The saturation field of the Hubbard model on the square bilayer

Spin-½ electrons move on an infinite two-dimensional lattice with sites A and B in each cell. Each cell's bonds, with the far end's cell offset in brackets, are of two types:
  α: A–A(1,0), B–B(1,0), A–A(0,1), B–B(0,1), with t = 1
  β (between the layers): A–B, with t = 0.5
Each site has five bonds.

  H = −Σ_bonds t T_ij + Σ_sites (U/2) q_i²,

with T_ij = Σ_σ (c†_iσ c_jσ + h.c.) and q_i = n_i − 1. Here U = 1. There is n = 1 electron per site. A field adds −ω times the total Sᶻ. What is the least ω = ω_c at which the state with all spins up is a ground state?

Bounds are rounded outwards (lower ones down, upper ones up), and Lanczos's values of Δ up. Percentages come from the printed bounds.

A lower bound on ω_c. The polarized state cannot hop, and is an eigenstate of H with energy 0 per site. If one flipped spin changes H by Δ, a dilute gas of them wins for ω < −Δ. Apply S⁻_A − S⁻_B, summed over the cells R with phase exp(ik·R) at k = (π, π). Lanczos's recursion from this state has the diagonal elements 0, 1, 1, 1, 1 and squared couplings 17, 384/17, 347/17, 7820/347. Two vectors give Δ = 0.5 − √(0.25 + 17) ≤ −3.6533, and further ones −5.5315, −6.4433 and −6.9975.
A larger basis has every configuration, up to translation, that H reaches in a few steps from a flip within one site. With 132 of them, the lowest Δ is about −0.618 at k = (0, 0), −2.798 at (0, π/2), −3.884 at (0, π), −3.560 at (π/3, π/3), −6.132 at (2π/3, 2π/3), −6.050 at (π, π/2) and −7.077 at (π, π). At k = (π, π) the proved bounds are:
steps | configurations | ω_c is at least
1 | 12 | 3.6533
2 | 36 | 5.5458
3 | 76 | 6.5419
4 | 132 | 7.0769
6 | 292 | 7.5496
9 | 652 | 7.7895
10 | 804 | 7.8279
The flip can also fall apart. A hole at k = (π, π) changes H by at most −4.0000, and a distant down electron at k = (0, 0) by at most −4.0000, so ω_c ≥ 8, which is better.

An upper bound. Spread the terms of one cell of H − ωSᶻ over equivalent places in a cluster operator h, or in several (I, II, …). The whole is then a positive sum of symmetric copies of these, so if all spins up is lowest in each, it is an exact ground state. The table has the least ω for which this was proved, with each type of term's total shared equally and with the shares optimized. In equal sharing, each of several clusters counts once for every symmetric copy that it has per cell. All sites are equivalent. Sites are named by position, so B10 is site B of cell (1,0).
row | sites | bonds | equal weights | optimized | excess over 8 | seconds
(a) | A00 A01; A00 B00 | 1α; 1β | 9.513 | 8.514 | 6.4% | <0.1
(b) | A00 B00 A01 | 1α 1β | 11.597 | 8.351 | 4.4% | <0.1
(c) | A00 B00 A01 B01 | 2α 2β | 8.291 | 8.291 | 3.6% | <0.1
(d) | A00 B00 A01 A10 | 2α 1β | 10.872 | 8.268 | 3.4% | <0.1
(e) | A00 B00 A01 A10 A11 | 4α 1β | 9.419 | 8.217 | 2.7% | 0.2
(f) | A00 A01 B01 A02 A11 | 3α 1β | 11.156 | 8.216 | 2.7% | 0.1
(g) | A00 B00 A01 B01 A10 A11 | 5α 2β | 9.076 | 8.184 | 2.3% | 0.5
(h) | A01 A10 A11 B11 A12 A21 | 4α 1β | 11.690 | 8.181 | 2.3% | 0.5
(i) | A00 B00 A01 B01 A10 B10 A11 | 6α 3β | 8.889 | 8.161 | 2.0% | 2
(j) | A01 A02 A10 A11 B11 A12 A21 | 6α 1β | 10.340 | 8.157 | 2.0% | 3

Row (a), with sites numbered from 1 as listed, has bonds α 12 in I and β 12 in II. At ω = 8.52, take
  h on I = −4 T_12 + 0.889(q_1² + q_2²)/2 − 15.146(Sᶻ_1 + Sᶻ_2)/2.
  h on II = −0.5 T_12 + 0.111(q_1² + q_2²)/2 − 1.894(Sᶻ_1 + Sᶻ_2)/2.
All spins up has −7.573 and −0.947. With Sᶻ lower by ½, 1, 3/2, … the lowest levels exceed that by about 0.23, 0.005, 7.80, 15.15 on I; 0.03, 0.001, 0.98, 1.89 on II. So ω_c ≤ 8.52. The table's 8.514 has a separate certificate, not shown, with less rounded coefficients.

Row (b) has bonds α 13, β 12. At ω = 8.36, take
  h = −4 T_13 − 0.5 T_12 + 0.675 q_1² − 0.236 q_2² + 0.561 q_3² − 8.357 Sᶻ_1 − 0.934 Sᶻ_2 − 7.429 Sᶻ_3.
All spins up has −8.36. The levels exceed that by about 0.004, 0.007, 0.56, 1.37, 9.37, 16.72. So ω_c ≤ 8.36. The table's 8.351 has a separate certificate.

Row (e) has bonds α 13 14 35 45, β 12. At ω = 8.22, take
  h = −2.534(T_13 + T_14)/2 − 1.466(T_35 + T_45)/2 − 0.5 T_12 + 0.39 q_1² + 0.007 q_2² + 0.456(q_3² + q_4²)/2 + 0.147 q_5² − 5.538 Sᶻ_1 − 0.909 Sᶻ_2 − 7.311(Sᶻ_3 + Sᶻ_4)/2 − 2.682 Sᶻ_5.
All spins up has −8.22. The levels exceed that by about 0.04, 0.001, 0.49, 0.97, 2.82, 4.50, 6.42, 8.11, 12.42, 16.44. So ω_c ≤ 8.22. The table's 8.217 has a separate certificate.

Row (g) has bonds α 13 15 24 36 56, β 12 34. At ω = 8.19, take
  h = −1.423 T_13 − 2.028(T_15 + T_36)/2 + 0.103 T_24 − 0.652 T_56 − 0.5(T_12 + T_34)/2 + 0.646(q_1² + q_3²)/2 − 0.003(q_2² + q_4²)/2 + 0.357(q_5² + q_6²)/2 − 9.803(Sᶻ_1 + Sᶻ_3)/2 − 0.487(Sᶻ_2 + Sᶻ_4)/2 − 6.09(Sᶻ_5 + Sᶻ_6)/2.
All spins up has −8.19. The levels exceed that by about 0.0006, 0.002, 0.003, 0.005, 0.33, 0.64, 2.44, 4.09, 6.13, 8.02, 12.32, 16.38. So ω_c ≤ 8.19. The table's 8.184 has a separate certificate.

Row (j) is best, and equal weights reach only 8.291. Result: 8 ≤ ω_c ≤ 8.157. So no larger complex can lie more than 0.157 per flip below the best of the trial states. The upper bound comes from row (j), by a separate certificate that is not shown.